Weighted clusters for the spin-1/2 Heisenberg model on the Shastry–Sutherland lattice, J = (1, 1)

Spins 1/2 sit on the infinite Shastry–Sutherland lattice (a square lattice with orthogonal diagonal dimers, equivalent to the tiling 3².4.3.4). Its 2D cell has four sites (A1 to A4), and A2(−1,0) is A2 shifted by (−1,0) cells. Each cell's ten bonds form two symmetry classes:
class 1, J₁ = 1: A1–A2, A1–A2(−1,0), A1–A3, A1–A3(0,1), A2–A4, A2–A4(0,1), A3–A4, A3–A4(−1,0) (making a connected net)
class 2, J₂ = 1: A1–A4(−1,1), A2–A3 (making dimers)
H = Σ J Sᵢ·Sⱼ counts each bond once, with ħ = 1. Bound the ground-state energy per site, e.

Bounds are rounded outwards (lower ones down, upper ones up), and a tiny safety margin can shift even round values. Unless stated otherwise, gaps and percentages come from the printed numbers.

Let c₁, c₂ be the means of ⟨S·S⟩ over each class. Then e = 2c₁ + 0.5 c₂. Adding angular momenta shows 4c₁ ≥ −3/2 on a four-arm star (A1, A2, A3, A2(−1,0), A3(0,1)) and 2c₁ + c₂ ≥ −3/4 on a triangle (A1, A2, A3). Multiplying by 0.25 and 0.5 and summing gives e ≥ −0.7500.

Any state bounds e from above. These repeat a unit along the given cell vectors, perhaps with commuting or disjoint gates on top, so that interval arithmetic can evaluate them on the infinite lattice.
optimized unit | repeated by | e ≤
four unentangled spins | (1,0) (0,1) | −0.375 + 10⁻⁶
four spins with 10 commuting gates exp(−iθSᶻSᶻ), one a bond, in local axes | (1,0) (0,1) | −0.5336
one 16-site cluster | (2,0) (0,2) | −0.5297
one 16-site cluster joined by three 4-site gates | (2,0) (0,2) | −0.5665

For Anderson's cluster bound, spread one cell's total couplings, 8 for c₁ and 2 for c₂, over the matching terms in a cluster, to make an operator W. Averaged over its symmetry copies, ⟨W⟩ = 4e in the ground state, so e ≥ λ/4 for its lowest eigenvalue λ. The weights can be tuned, and other terms added with weights that cancel over equivalent places, since neither changes that average. These are six of 50 clusters tried with tuned weights, each the best trade-off of bound and simplicity in its size range, except V, picked as a weaker contrast:
I, A1 with four of its five neighbours: A1, A2, A3, A2(−1,0), A3(0,1)
II, A1 with its five neighbours and two further sites: A1, A4(−1,1), A2(−1,0), A3(0,1), A2, A3, A1(−1,0), A1(0,1)
III, a class-1 square with seven of its eight neighbours: A1, A2, A4(0,1), A3(0,1), A1(1,0), A3, A2(0,1), A4(−1,1), A2(−1,0), A3(1,1), A4
IV, a class-1 square with its eight neighbours: A1, A2, A4(0,1), A3(0,1), A3, A1(1,0), A2(0,1), A4(−1,1), A4, A1(0,1), A2(−1,0), A3(1,1)
V, a class-2 bond with its six neighbours and four further sites: A1, A4(−1,1), A2(−1,0), A3(0,1), A2, A3, A2(−1,1), A3(−1,1), A1(−1,0), A1(0,1), A4(−1,0), A4(0,1)
VI, a class-2 bond with its six neighbours and eight further sites: A1, A4(−1,1), A2(−1,0), A3(0,1), A2, A3, A2(−1,1), A3(−1,1), A4, A1(−1,1), A2(0,1), A3(−1,0), A1(−1,0), A1(0,1), A4(−1,0), A4(0,1)

The table has certified lower bounds on e, with the number of free weights in brackets. The gap is from a row's best bound to the best trial state's energy, relative to that energy's magnitude, 0.5665.
cluster | sites | bonds by class | equal weights | tuned weights | added pair terms | added four-site terms | gap | seconds
I | 5 | 4+1 | −0.8751 | −0.6735 (1) | none free | none free | 19% | <0.1
II | 8 | 8+2 | −0.7501 | −0.6372 (4) | −0.6368 (7) | −0.6363 (10) | 12% | 0.1
III | 11 | 14+4 | −0.7054 | −0.6213 (16) | −0.6099 (44) | not run | 7.7% | 1
IV | 12 | 16+4 | −0.7057 | −0.6158 (3) | −0.6077 (7) | −0.6058 (54) | 6.9% | 2
V | 12 | 16+3 | −0.7523 | −0.6257 (4) | −0.6113 (10) | −0.6056 (65) | 6.9% | 2
VI | 16 | 24+5 | −0.6657 | −0.6123 (7) | −0.6035 (20) | not run | 6.5% | 21
On VI, tuned weights close 54% of the gap from −0.6657 and added pair terms 8.9%.

Number the sites of IV from 1 to 12. Each row's terms share its weight evenly.
for | terms | equal weight | mean in a ground state of that W | tuned weight
c₁ | 1–2, 1–4, 2–3, 3–4 | 2 | −0.353 | 3.742
c₁ | 1–5, 2–6, 3–7, 4–8 | 2 | −0.341 | 2.093
c₁ | 1–11, 2–9, 3–12, 4–10 | 2 | −0.263 | 1.844
c₁ | 5–9, 6–12, 7–10, 8–11 | 2 | −0.620 | 0.321
c₂ | 1–8, 2–5, 3–6, 4–7 | 2 | 0.165 | 2
Equal weights let c₁ be −0.620 on 5–9 but −0.263 on the equivalent 1–11. Tuning gives these two terms the weights 0.080 and 0.46, and both means become −0.348 in a mixture of the tuned W's lowest states. For total Sᶻ = 0, 1, 2, 3, 4, W's lowest levels are −2.4630, −2.4538, −2.4331, −2.2449, −1.8909, and no other sector goes below the least of them. With these rounded weights, interval Cholesky factorization proves W ≥ −2.4631, so e ≥ −0.6158.

That optimum still tells apart operators that the lattice makes equivalent. Added terms equalize the sets (a), (b) and (c) in turn, each the best of up to four tried, using three of the four further free weights.
set | added terms | mean just before its turn | weight
(a) | S·S on 1–12, 2–10, 3–11, 4–9 | −0.161 | 0.334
(a) | S·S on 9–11, 9–12, 10–11, 10–12 | −0.280 | −0.334
(b) | S·S on 1–6, 2–7, 3–8, 4–5 | 0.155 | −0.378
(b) | S·S on 1–10, 2–11, 3–9, 4–12 | 0.182 | 0.378
(c) | S·S on 1–3, 2–4 | 0.185 | −0.126
(c) | S·S on 5–11, 6–9, 7–12, 8–10 | 0.196 | 0.126
The five earlier weights are now 3.752, 2.169, 1.885, 0.194, 2. With this rounding, W ≥ −2.4309, so e ≥ −0.6078, a gain of 0.008. With unrounded weights, the three steps bring 84%, 14% and 2% of the gain. The table's −0.6077 comes from a separate certificate, with all seven free weights tuned to seven decimals.

The best lower bound is the table's entry for VI with added pair terms, whose certificate isn't printed. So −0.6035 ≤ e ≤ −0.5665, which is 0.1915 to 0.2285 below the unentangled state's −0.375. Diagonalizing 20 sites with periods (2,−1) (1,2) gives an uncertified −0.5890.
uncertified mean | optimum of cluster VI | best trial state | difference × coefficient in e
c₁ | −0.3418 | −0.3272 | 0.0292
c₂ | 0.1605 | 0.1759 | 0.0077
The last column adds up to 0.0369, which differs from cluster VI's gap of 0.0370 owing to rounding.

Retuning cluster IV, without added terms, at other values of J₂ gives these bounds, beside its uncertified means:
J₂ | e ≥ | c₁ | c₂
0.25 | −0.6952 | −0.36 | 0.22
0.5 | −0.6675 | −0.36 | 0.22
0.75 | −0.6406 | −0.36 | 0.21
1.25 | −0.6028 | −0.32 | 0.05
1.5 | −0.6051 | −0.26 | −0.11
2 | −0.7501 | 0.00 | −0.75
Used as a trial state at another J₂, the original ground state has energy e + (0.5 c₂)(J₂ − 1), which can't be below that row's bound. Since e ≤ −0.5665, J₂ = 1.5 gives c₂ ≥ (−0.6051 + 0.5665)/0.25 ≥ −0.155.